Making a bootstrap see the offset charge of a Cooper-pair box with Josephson energy −2 cos φ − 3 cos 2φ − cos 3φ

An island has H = 4(n − g)² + V in units of e²/2C, with V = −2 cos φ − 3 cos 2φ − cos 3φ and offset charge g = 0.3. The phase has period 2π, and n = −i d/dφ counts Cooper pairs, with no cut-off. Bound the ground energy E₀.

Bounds, including those on ε and the shift, are rounded outwards (lower ones down, upper ones up). Gaps and percentages come from the printed numbers.

The charging energy is 4n² − 2.4n + 0.36. With u = exp(iφ), n − g has the same commutators as n, so squares alone can't prove more than the ground energy at g = 0. But charges are integers, which makes P = n(n − 1) nonnegative.

The bound that ignores the offset is min ε, where ε is the local energy of any exp F at g = 0. Take
  F = 0.62 cos φ + 0.15 cos 2φ
  ∂F = −0.62 sin φ − 0.3 sin 2φ
  ε = −0.9488 − 0.264 cos φ + 0.1688 cos 2φ − 0.256 cos 3φ + 0.18 cos 4φ
A sum of squares proves ε ≥ −1.25, so E₀ ≥ −1.25. On the charge states −1, 0, 1, 2,
  H = [6.76, −1, −1.5, −0.5; −1, 0.36, −1, −1.5; −1.5, −1, 1.96, −1; −0.5, −1.5, −1, 11.56],
and the vector (0.26, 1, 0.58, 0.18) gives E₀ ≤ −0.74.

Level L imposes ⟨O†O⟩ ≥ 0 on products of up to L of V's exponentials, or up to L − 1 and one charge, and ⟨O†PO⟩ ≥ 0 on products of up to L − 1. The duals are checked exactly. The gap is the distance to the best upper bound, relative to the shift E₀(g) − E₀(0) ≈ 0.120.

L | free moments | lower bound without P | with P | gap | seconds
1 | 11 | −1.20 | −1.20 | 2.0 | 0.01
2 | 29 | −1.07912 | −0.95973 | 0.0023 | 0.05
3 | 47 | −1.07910206 | −0.95945439 | 5.0×10⁻⁷ | 0.1

A trial state with |n| ≤ 30 gives E₀ ≤ −0.95945433. At g = 0, the last bound without P and a similar trial state put E₀(0) in [−1.07910206, −1.07910204], so the shift lies in [0.11964765, 0.11964773]. At level 2 the heaviest term with P is about 1.7 O†PO, with O ≈ 1 − 0.2u − 0.2u⁻¹, rounded to tenths and without any smaller terms.

kept at level 2 (selected cases) | lower bound | part of the full gain
no P | −1.0792 | 0%
only ⟨P⟩ ≥ 0 | −1.0792 | 0%
everything | −0.9598 | 100%

The last optimum without P has ⟨n⟩ = g and ⟨n(n − 1)⟩ = 0.082, so ⟨P⟩ ≥ 0 by itself doesn't exclude it.

As the offset varies:

g | E₀, from level 2 and a trial state
0.1 | [−1.062940, −1.062885]
0.2 | [−1.01871, −1.01855]
0.4 | [−0.90812, −0.90744]
0.5 | [−0.88677, −0.88641]